Handy–Bessis bounds for a linear rotor in the potential −5 cos²θ + 40 cos³θ, with M = 0

A linear rigid rotor at an angle θ to a field has H = J² + V, with V = −5 cos²θ + 40 cos³θ, in units of its rotational constant. Its angular momentum about the field is M = 0, and J is not truncated. Bound the lowest level of this sector, E₀.

Bounds, including derived ones, are rounded outwards (lower ones down, upper ones up). Widths and widening factors come from the printed numbers.

Let z = cos θ, with a prime for d/dz. The lowest state has no node, so μₜ = ∫zᵗψ dz are the moments of a positive measure. For a test function h, (H − E)h = R with
  R = (z² − 1)h″ + 2zh′ + (40z³ − 5z² − E)h.
At E = E₀, ∫Rψ dz = 0. Taking h = zᵗ gives
  40μₜ₊₃ − 5μₜ₊₂ + [t(t + 1) − E]μₜ − t(t − 1)μₜ₋₂ = 0
With μ₀ = 1, in terms of E, μ₁ and μ₂,
  μ₃ = 0.025E + 0.125μ₂
  μ₄ = (E − 16μ₁ + 8Eμ₁ + 5μ₂)/320
  μ₅ = (128 + E − 16μ₁ + 8Eμ₁ − 379μ₂ + 64Eμ₂)/2560
  μ₆ = (640 − 763E + 64E² + 15280μ₁ + 40Eμ₁ − 5735μ₂ + 640Eμ₂)/102400

Their Hankel matrix must be positive, also when weighted by 1 − z². For instance,
  μ₂μ₄ − μ₃² = (−E² − 5Eμ₂ − 80μ₁μ₂ + 40Eμ₁μ₂)/1600 ≥ 0
Where that fails, some h has R > 0, which the integral above forbids at E₀. At E = −38,
  h = −z³ + 10z² + 15z + 6
  h′ = −3z² + 20z + 15
  h″ = −6z + 20
  R = −40z⁶ + 405z⁵ + 550z⁴ + 115z³ + 410z² + 606z + 208
R is positive for −1 < z < 1. As h > 0 too, the local energy E + R/h exceeds E, and E₀ > −38 (Barta).
At E = −30.8,
  h = −z⁷ + 3z⁵ + 3.6z⁴ + 1.6z³ + 0.47z² + 0.217z + 0.074
  h′ = −7z⁶ + 15z⁴ + 14.4z³ + 4.8z² + 0.94z + 0.217
  h″ = −42z⁵ + 60z³ + 43.2z² + 9.6z + 0.94
  R = −40z¹⁰ + 5z⁹ + 120z⁸ + 42.2z⁷ + 46z⁶ + 235.2z⁵ + 189.21z⁴ + 10.355z³ − 26.274z² − 2.4824z + 1.3392
R is positive for −1 < z < 1, with minimum 0.0017 at z ≈ −0.840. Also h > 0, so E₀ > −30.8.
At E = −20,
  h = z³ + z² + 0.4z + 0.13
  h′ = 3z² + 2z + 0.4
  h″ = 6z + 2
  R = 40z⁶ + 35z⁵ + 11z⁴ + 35.2z³ + 25.35z² + 2.8z + 0.6
R is positive for −1 < z < 1, with minimum 0.084 at z ≈ −0.803. Here h changes sign at z ≈ −0.694. Kept only where h < 0, so that hR < 0, the test function is a trial state of energy below E, so E₀ < −20.
At E = −30.1,
  h = z⁷ + 2z⁶ + 1.5z⁵ + 0.4z⁴ + 0.2z³ + 0.3z² + 0.2z + 0.048
  h′ = 7z⁶ + 12z⁵ + 7.5z⁴ + 1.6z³ + 0.6z² + 0.6z + 0.2
  h″ = 42z⁵ + 60z⁴ + 30z³ + 4.8z² + 1.2z + 0.6
  R = 40z¹⁰ + 75z⁹ + 50z⁸ + 94.6z⁷ + 150.2z⁶ + 59.15z⁵ − 33.46z⁴ − 20.66z³ + 5.79z² + 5.22z + 0.8448
R is positive for −1 < z < 1, with minimum 4.5×10⁻⁴ at z ≈ −0.937. Here h changes sign at z ≈ −0.492, so E₀ < −30.1.
The table has the best bounds found as more moments are used, each with an exactly checked h. Diagonalization guides the search for E. The interval's width is relative to the first excitation energy in this sector, E₁ − E₀ ≈ 23.9.

moments up to | matrix size | E₀ | width | seconds
z⁴ | 3 | [−45, 1] | 1.9 | 0.04
z⁶ | 4 | [−36, −24] | 0.50 | 0.04
z⁸ | 5 | [−31.8, −29.2] | 0.11 | 0.04
z¹⁰ | 6 | [−30.68, −30.21] | 0.020 | 0.04
z¹² | 7 | [−30.447, −30.380] | 0.0028 | 0.05
z¹⁴ | 8 | [−30.4127, −30.4051] | 3.2×10⁻⁴ | 0.06
z¹⁶ | 9 | [−30.40885, −30.40812] | 3.1×10⁻⁵ | 0.08
z²⁰ | 11 | [−30.4084488, −30.4084447] | 1.7×10⁻⁷ | 0.1

With moments up to z¹⁰: leaving out the matrix weighted by 1 − z² widens the interval to [−63, −30.21], by a factor of 70.

Let E* be the lowest level for M = 1. With test functions (1 − z²)^(1/2) h,
  R = (z² − 1)h″ + 4zh′ + (40z³ − 5z² + 2 − E)h
  40μₜ₊₃ − 5μₜ₊₂ + [(t + 1)(t + 2) − E]μₜ − t(t − 1)μₜ₋₂ = 0
  μ₃ = −0.05 + 0.025E + 0.125μ₂
  μ₄ = (−2 + E − 48μ₁ + 8Eμ₁ + 5μ₂)/320
  μ₅ = (126 + E − 48μ₁ + 8Eμ₁ − 763μ₂ + 64Eμ₂)/2560
At E = −17.6,
  h = −z⁷ + 2z⁵ + 2z⁴ + 0.6z³ + 0.26z² + 0.18z + 0.076
  h′ = −7z⁶ + 10z⁴ + 8z³ + 1.8z² + 0.52z + 0.18
  h″ = −42z⁵ + 40z³ + 24z² + 3.6z + 0.52
  R = −40z¹⁰ + 5z⁹ + 80z⁸ − 19.6z⁷ + 14z⁶ + 168.6z⁵ + 101.1z⁴ − 15.3z³ − 16.684z² + 0.648z + 0.9696
R is positive for −1 < z < 1, with minimum 0.0055 at z ≈ −0.790. Also h > 0, so E* > −17.6.
At E = −16,
  h = z⁷ + z⁶ − 0.5z⁴ + 0.12z² + 0.085z + 0.0191
  h′ = 7z⁶ + 6z⁵ − 2z³ + 0.24z + 0.085
  h″ = 42z⁵ + 30z⁴ − 6z² + 0.24
  R = 40z¹⁰ + 35z⁹ − 5z⁸ + 68z⁷ + 74.5z⁶ − 37.2z⁵ − 50.2z⁴ + 0.339z³ + 9.2645z² + 1.87z + 0.1038
R is positive for −1 < z < 1, with minimum 0.0013 at z ≈ −0.873. Here h changes sign at z ≈ −0.315, so E* < −16.
Moments up to z²⁰ put E* in [−16.517357, −16.5173472], and E* − E₀ in [13.8910877, 13.8911016].